Random springs in a harmonic square lattice: the zero-point energy

Atoms of mass 1 (A) and 1/2 (B) on an infinite square lattice with A and B atoms in a chessboard pattern move in two dimensions. A spring along the unit vector d costs ½K(d·(x_i − x_j))², with K = 4 to first neighbours (2 springs per atom) and K = 1 to second neighbours (2 springs per atom). Independently, with probability 1/4, each spring has its stiffness multiplied by 1/9.
Bound the quantum ground-state energy per atom, e, with ħ = 1.

Bounds and ranges, including those in percent, are rounded outwards (lower ends down, upper ends up). Gaps and other percentages come from the printed bounds.

Let ξ = 1 or 1/9 be the factor on a spring's stiffness, so that ξ_k = ⟨ξᵏ⟩ = 7/9, 61/81, 547/729, 4921/6561. With D the force-constant matrix in mass-weighted coordinates, e = ½ tr √D per atom. This is 3.6077 to 3.6083 if every ξ = 1, and 1.2025 to 1.2028 if every ξ = 1/9. It is jointly concave in the ξ's and, as a trace norm, jointly convex in their square roots. By Jensen's inequality, the uniform crystal with ξ = 7/9 gives e ≤ 3.183, and that with ξ = 25/36 = ⟨√ξ⟩² gives e ≥ 3.006. The latter is also the energy of two pure domains, up to rounding.

At most μ₀ = 2 modes per atom can have ω > 0. The moments μ_k = tr Dᵏ per atom are sums over closed walks on the springs. Staying on one has the weight K(1/m_i + 1/m_j), and stepping to another at the same atom ±K/m times the cosine of their angle. Using one spring j times brings a factor ξ_j:
μ₁ = 30ξ₁ = 70/3
μ₂ = 308ξ₂ + 330ξ₁² = 34958/81
μ₃ = 3528ξ₃ + 9612ξ₁ξ₂ + 2160ξ₁³ = 752780/81
μ₄ = 41744ξ₄ + 143136ξ₁ξ₃ + 70002ξ₂² + 124228ξ₁²ξ₂ + 6208ξ₁⁴ ≈ 213411.1

Now 2e sums ω over the modes, and μ_k sums ω²ᵏ. By Hölder's inequality, e ≤ ½√(μ₀μ₁) ≤ 3.4157 and e ≥ ½√(μ₁³/μ₂) ≥ 2.7127. Polynomials that are nonnegative for ω ≥ 0 and have no odd power beyond ω, summed over the modes, do better:
(ω − 2)²(ω − 5)²(ω² + 14ω + 59) = ω⁶ − 68ω⁴ + 2211ω² − 6860ω + 5900 ≥ 0, so 13720e ≤ 5900μ₀ + 2211μ₁ − 68μ₂ + μ₃, or e ≤ 3.1587.
ω(ω − 3)²(ω − 5)²(79ω³ + 1264ω² + 7201ω + 15360) = 79ω⁸ − 5597ω⁶ + 145549ω⁴ − 2066175ω² + 3456000ω ≥ 0, so 6912000e ≥ 2066175μ₁ − 145549μ₂ + 5597μ₃ − 79μ₄, or e ≥ 2.9732.

Such polynomials with n double roots need the moments up to μ_2n, and the best roots are Gauss nodes. The moments are exact, from an expansion in the fluctuations of ξ with the listed number of terms.
n | μ_2n/μ_(2n−1) | terms | e ≥ | e ≤ | gap/upper bound | seconds from n − 1 to n
2 | 23.0 | 1512 | 2.978 | 3.154 | 5.6% | 0.009
3 | 24.4 | 20312 | 3.055 | 3.124 | 2.2% | 0.05
4 | 25.2 | 232772 | 3.078 | 3.115 | 1.2% | 1
5 | 25.7 | 2733932 | 3.0909 | 3.1100 | 0.61% | 17
In all, 3.0909 ≤ e ≤ 3.1100.

The random mixture lies 2.7% to 3.5% above two pure domains. At other probabilities, with n = 4:
probability | μ₁ | μ₂ | e ≥ | e ≤ | excess over domains
0.1 | 82/3 | 551.52 | 3.3933 | 3.4208 | 0.7% to 1.6%
0.5 | 50/3 | 20878/81 | 2.499 | 2.552 | 3.8% to 6.2%
0.75 | 10 | 3146/27 | 1.854 | 1.919 | 2.7% to 6.4%
0.9 | 6 | 2134/45 | 1.443 | 1.504 | at most 4.3%